The vorticity at which a superconducting ring nucleates in a uniform field

The linearized Ginzburg–Landau operator H = (−i∇ − A)² + 4r² acts on the continuum ring 1/2 < r < 1, with ∂ψ/∂r = 0 at r = 1/2 and ∂ψ/∂r = 0 at r = 1. The field is B = 6, in the hole too, so A_φ = 3r. Which angular factor e^(imφ) has the lowest level E, and what is E?

Bounds are rounded outwards (lower ones down, upper ones up). Gaps come from the printed numbers.

The enclosed flux is Φ = 3r² quanta, and sector m has the potential (m − Φ)²/r² + 4r². Since 0.75 ≤ Φ ≤ 3, any m < 0 or m > 3 has a higher potential everywhere than the nearer of those two, and can't be lowest. Put r = 1/2 + ½x and call the radial function f(x). For f > 0 obeying the boundary conditions, a sector's lowest level lies within the range of Hf/f (Barta). When its numerator and denominator are expanded in x^j(1 − x)^(n − j), with n the larger degree, Hf/f is a weighted mean of the ratios of their coefficients. Numerical solutions suggest separating the sectors at 3.7.

m = 2: Hf = [−(16 + 32x + 16x²)f″ − (16 + 16x)f′ + (29 − 44x + 30x² + 52x³ + 13x⁴)f]/(4 + 8x + 4x²), with f′(1) = 0 and f′(0) = 0.
  f = 54 + 25x² − 60x³ + 55x⁴ − 24x⁵ + 5x⁶, f′ = 50x − 180x² + 220x³ − 120x⁴ + 30x⁵,
  Hf/f = (766 + 984x + 4585x² − 8352x³ + 6487x⁴ + 704x⁵ − 2824x⁶ + 1140x⁷ − 383x⁸ − 52x⁹ + 65x¹⁰)/(216 + 432x + 316x² − 40x³ − 160x⁴ + 104x⁵ + 48x⁶ − 56x⁷ + 20x⁸).
The ratios are 766/216 ≈ 3.55, 8644/2592 ≈ 3.33, 47911/13924 ≈ 3.44, 155672/43960 ≈ 3.54, 319919/90056 ≈ 3.55, 438010/124864 ≈ 3.51, 411475/118680 ≈ 3.47, 265640/76480 ≈ 3.47, 113320/32060 ≈ 3.53, 28480/7920 ≈ 3.60, 3120/880 ≈ 3.55, all below 3.7.

m = 0: Hf = [−(16 + 16x)f″ − 16f′ + (13 + 39x + 39x² + 13x³)f]/(4 + 4x).
  f = 4 − 3x² + 2x³, f′ = −6x + 6x²,
  Hf/f = (148 + 156x − 171x² − 39x³ − 39x⁴ + 39x⁵ + 26x⁶)/(16 + 16x − 12x² − 4x³ + 8x⁴).
The ratios are 148/16 ≈ 9.25, 1044/112 ≈ 9.32, 2829/308 ≈ 9.19, 3797/428 ≈ 8.87, 2598/324 ≈ 8.02, 828/132 ≈ 6.27, 120/24 ≈ 5.00, all above 3.7.

m = 1: Hf = [−(16 + 32x + 16x²)f″ − (16 + 16x)f′ + (5 + 4x + 54x² + 52x³ + 13x⁴)f]/(4 + 8x + 4x²).
  f = 22 − 8x² + 4x³ + x⁴, f′ = −16x + 12x² + 4x³,
  Hf/f = (366 + 472x + 508x² + 108x³ − 381x⁴ − 196x⁵ + 158x⁶ + 104x⁷ + 13x⁸)/(88 + 176x + 56x² − 48x³ + 4x⁴ + 24x⁵ + 4x⁶).
The ratios are 366/88 ≈ 4.16, 3400/880 ≈ 3.86, 14060/3752 ≈ 3.75, 33564/8912 ≈ 3.77, 49919/12924 ≈ 3.86, 46536/11768 ≈ 3.95, 26144/6620 ≈ 3.95, 8128/2128 ≈ 3.82, 1152/304 ≈ 3.79, all above 3.7.

m = 3: Hf = [−(16 + 32x + 16x²)f″ − (16 + 16x)f′ + (85 − 92x + 6x² + 52x³ + 13x⁴)f]/(4 + 8x + 4x²).
  f = 4 + 6x² − 8x³ + 3x⁴, f′ = 12x − 24x² + 12x³,
  Hf/f = (148 − 176x + 1494x² − 1216x³ + 311x⁴ − 12x⁵ − 320x⁶ + 52x⁷ + 39x⁸)/(16 + 32x + 40x² + 16x³ − 28x⁴ − 8x⁵ + 12x⁶).
The ratios are 148/16 ≈ 9.25, 1008/160 ≈ 6.30, 4406/712 ≈ 6.19, 12340/1824 ≈ 6.77, 20841/2892 ≈ 7.21, 21080/2856 ≈ 7.38, 12208/1700 ≈ 7.18, 3456/560 ≈ 6.17, 320/80 ≈ 4.00, all above 3.7.

So the ground state has m = 2. Polynomials fitted to flatten Hf/f about the numerical energies, checked exactly, for it and for m = 1, which lies about 0.359 higher:
degree | E ≥ | E ≤ | m = 1 level ≥ | ≤ | E's gap/splitting | seconds
3 | 2.2 | 6.5 | 3.66 | 4.48 | 12 | 0.01
4 | 3.0 | 4.1 | 3.76 | 4.00 | 3.1 | 0.02
6 | 3.481 | 3.545 | 3.8686 | 3.8721 | 0.18 | 0.02
8 | 3.5095 | 3.5140 | 3.87004 | 3.87043 | 0.013 | 0.03
11 | 3.511672 | 3.511724 | 3.8702340 | 3.8702379 | 1.4e-4 | 0.04
15 | 3.51169756 | 3.51169767 | 3.8702359730 | 3.8702359790 | 3.1e-7 | 0.06

The candidate sectors' lowest levels are about 7.934 (m = 0), 3.8702 (m = 1), 3.5117 (m = 2) and 6.410 (m = 3). The commutator bound H ≥ B + 4r² would claim 7, which is false here: it omits a boundary term.

The lowest sector as B is scaled:
factor | m | lower | upper
0.3 | 0 | 2.9802 | 2.9803
0.55 | 1 | 2.7373 | 2.7374
0.85 | 1 | 3.2559 | 3.2560
1 | 2 | 3.5116 | 3.5117
1.1 | 2 | 3.4916 | 3.4917
So E is lower at factor 0.55 than at 0.3, although the field is stronger.